Bounds from closed walks for the attractive Hubbard model on a two-dimensional net with four-rings and two sites per cell at n = 1

Spin-½ electrons move on an infinite two-dimensional lattice with sites A and B in each cell. Each cell's bonds, with the far end's cell offset in brackets, are of two types:
  α: A–B, A–B(0,1), with t = 1
  β: B–B(1,0), B–B(1,1), with t = 2
Coordination numbers are 2 for A, and 6 for B.

  H = −Σ_bonds t T_ij + Σ_sites U d_i,

with T_ij = Σ_σ (c†_iσ c_jσ + h.c.), n_i = n_i↑ + n_i↓ and d_i = n_i↑ n_i↓. Here U = −4. There is n = 1 electron per site, and e is the ground-state energy per site. What do closed walks prove about e and ⟨d⟩?

Bounds are rounded outwards (lower ones down, upper ones up). Gaps come from the printed bounds, as does the percentage after “at least”, which is rounded down.

The Langer–Mattis bound. The lattice is bipartite, so averaging over particle–hole conjugation makes every ⟨n_iσ⟩ = ½. Then b_iσ = (2n_i,−σ − 1)c_iσ has {b, b†} = 1 and ⟨{c, b†}⟩ = 0, so c and b obey Pauli's principle as two orbitals would. Since d = (c†b + b†c)/4 + n_σ/2, H is quadratic in them apart from U/4 per site, and a level ε of the hopping matrix gives the block [[ε, −0.5], [−0.5, 0]] for each spin. Filling the negative levels gives
  e ≥ −1 − avg √(ε² + 1),
where avg is the mean over that matrix's spectrum. The Fermi sea in a staggered potential ±Δ, averaged over its sign, has ⟨d_i⟩ = ¼ + m_i², m_i being its staggered shift of ⟨n_i↑⟩. With |U|m² ≥ 2Δm − Δ²/|U|,
  e ≤ −1 + Δ²/4 − avg √(ε² + Δ²).

At wave vector k the levels solve ε² + (4 cos k₁ + 4 cos(k₁ + k₂))ε − 2 − 2 cos k₂ = 0. Let w count the walks of j steps to each site, weighted by the product of their t. Then Σw², averaged over the start, is M_2j = avg ε^2j.
  From A, by j:
    1: 1 on B, B(0,1). Σw² = 2.
    2: 4 on B(−1,0), B(1,1); 2 on B(−1,−1), B(−1,1), A, B(1,0), B(1,2); 1 on A(0,−1), A(0,1). Σw² = 54.
    3: 27 on B, B(0,1); 12 on B(−2,−1), B(−2,0), B(2,1), B(2,2); 9 on B(0,−1), B(0,2); 6 on A(−1,−1), A(−1,0), A(1,0), A(1,1); 4 on B(−2,−2), B(−2,1), B(2,0), B(2,3); 2 on A(−1,−2), A(−1,1), A(1,−1), A(1,2). Σw² = 2420.
    4: 168 on B(−1,0), B(1,1); 112 on 4 sites; 54 on A; 48 on B(−3,−1), B(3,2); 36 on A(0,−1), A(0,1); 32 on 4 sites; 28 on 4 sites; 24 on A(−2,−1), A(2,1); 16 on 4 sites; 9 on A(0,−2), A(0,2); 8 on 4 sites; 4 on 4 sites. Σw² = 126630.
    5: 1210 on B, B(0,1); 760 on 4 sites; 605 on B(0,−1), B(0,2); 380 on 4 sites; 280 on 4 sites; 160 on 4 sites; 140 on 4 sites; 121 on B(0,−2), B(0,3); 80 on 8 sites; 76 on 4 sites; 40 on 4 sites; 28 on 4 sites; 16 on 4 sites; 8 on 4 sites. Σw² = 7157052.
  From B, by j:
    1: 2 on B(−1,−1), B(−1,0), B(1,0), B(1,1); 1 on A(0,−1), A. Σw² = 18.
    2: 18 on B; 9 on B(0,−1), B(0,1); 8 on B(−2,−1), B(2,1); 4 on B(−2,−2), B(−2,0), A(−1,−1), A(1,0), B(2,0), B(2,2); 2 on A(−1,−2), A(−1,0), A(1,−1), A(1,1). Σw² = 726.
    3: 84 on 4 sites; 28 on 4 sites; 27 on A(0,−1), A; 24 on 4 sites; 12 on 4 sites; 9 on A(0,−2), A(0,1); 8 on 4 sites; 4 on 4 sites. Σw² = 36180.
    4: 726 on B; 484 on B(0,−1), B(0,1); 456 on B(−2,−1), B(2,1); 304 on 4 sites; 168 on A(−1,−1), A(1,0); 121 on B(0,−2), B(0,2); 112 on 4 sites; 96 on B(−4,−2), B(4,2); 76 on 4 sites; 64 on 4 sites; 48 on A(−3,−2), A(3,1); 32 on 4 sites; 28 on 4 sites; 16 on 4 sites; 8 on 4 sites. Σw² = 1988070.
Carried on to j = 6, this gives M_2 = (2 + 18)/2 = 10, M_4 = (54 + 726)/2 = 390, M_6 = (2420 + 36180)/2 = 19300, M_8 = (126630 + 1988070)/2 = 1057350, M_10 = 61368300 and M_12 ≈ 3697200000. Numbers marked ≈ are rounded from exact fractions, which the later steps use.

In x = ε², the square root has negative even derivatives and positive odd ones. So Gauss's quadrature overestimates its mean, and Radau's, with an extra node at x = 0, underestimates it.
  One Gauss node, at M_2: e ≥ −1 − √(10 + 1) ≥ −4.3167.
  One Radau node, at M_4/M_2 = 39 with weight M_2²/M_4 = 10/39, and Δ = 1.6: −1 + 0.64 − (29/39) × 1.6 − (10/39)√(39 + 2.56) gives e ≤ −3.2027.
More nodes are zeros of the orthogonal polynomials P_(j+1) = εP_j − a_j P_(j−1), with a_j = 10, 29, 409/29, 253625/11861, ≈16.316, ≈19.234. An equation with ≈ has rounded coefficients, and the nodes solve the exact one. Each sum is of weight × square root, and its bound is certified from unrounded values.
  Gauss, to M_6: 29x² − 1540x + 4090 = 0 at 2.80389 and 50.29956; 0.84849 × 1.95036 + 0.15151 × 7.16237 ≈ 2.74003, so e ≥ −3.7401.
  Radau, to M_8, Δ = 1.49: 409x² − 30465x + 398765 = 0 at 16.94337 and 57.54318; 0.63603 × 1.49000 + 0.26956 × 4.37761 + 0.09441 × 7.73067 ≈ 2.85757, so e ≤ −3.3025.
  Gauss, to M_10: x³ − 90.803x² + 1841.4x − 2301.2 ≈ 0 at 1.33644, 28.02396 and 61.44245; 0.75881 × 1.52854 + 0.17455 × 5.38739 + 0.06664 × 7.90205 ≈ 2.62683, so e ≥ −3.6269.
  Radau, to M_12, Δ = 1.43: x³ − 110.04x² + 3274.1x − 21054 ≈ 0 at 8.85219, 37.13217 and 64.05291; 0.56651 × 1.43000 + 0.26211 × 3.30107 + 0.12250 × 6.25916 + 0.04888 × 8.13006 ≈ 2.83950, so e ≤ −3.3282.
Walks of 16 steps give −3.5925 ≤ e ≤ −3.3372, and of 24 steps give −3.5746 ≤ e ≤ −3.3421, and of 32 steps give −3.5712 ≤ e ≤ −3.3430, in <0.1 s. By Radau's rule the lower formula is at most −3.5689.

Anderson's bound instead spreads one cell of H − μN over equivalent terms of an operator h on the sites B00 B01 A10 B10 B11 B21, numbered from 1, and takes its lowest level over all particle numbers. Sites are named by position, so B10 is site B of cell (1,0). The best weights, at μ = −2, round to
  h = −0.95 T_34 − 1.05 T_35 − 1.76(T_14 + T_46)/2 − 2.03(T_15 + T_56)/2 − 0.21 T_25 − 4 d_3 + 0.1 d_2 − 1.52 d_4 − 2.58 d_5 + 2 n_3 − 0.05 n_2 + 0.76 n_4 + 1.29 n_5.
With 0, 1, 2, … electrons the lowest levels are about 0.00, −1.68, −3.65, −3.73, −3.811, −3.811, −3.811, −3.811, −3.811, −3.73, −3.65, −1.68, 0.00. The proved minimum gives e ≥ [−3.8113 − 2 × 2]/2 ≥ −3.9057. A separate certificate, not shown, has less rounded coefficients, and its own minimum over all particle numbers gives −3.9056.
Below, U varies, and the best bounds' gap is relative to U/2 minus the upper bound.
U | Langer–Mattis | cluster | upper bound | gap
−1 | −2.4563 | −2.7888 | −2.3501 | 5.7%
−2 | −2.7980 | −3.1466 | −2.6566 | 8.5%
−4 | −3.5712 | −3.9056 | −3.3430 | 17%
−8 | −5.2672 | −5.5355 | −4.9457 | 34%
−16 | −8.9033 | −9.0494 | −8.5679 | 59%
The cluster is better in no row. At large |U| the two formulas tend to U/2 − 20/|U| and U/2 − 10/|U|.

At U = −4, a BCS state (on-site pair amplitudes up to 0.44) improves the upper bound to −3.3877, so at least 19% of the gap between the two 32-step bounds lies on the upper side. Thus −3.5712 ≤ e ≤ −3.3877. The lower bound comes from walks of 32 steps, by a separate certificate that is not shown. Since e is concave in U with slope ⟨d⟩, the chord to U = −1 gives ⟨d⟩ ≥ (−2.4563 + 3.3877)/3 ≥ 0.310, and that to U = −16 gives ⟨d⟩ ≤ (−3.3877 + 8.9033)/12 ≤ 0.460. Uncertified, the 32-step lower bound's slope is 0.405, and the best trial state has 0.369.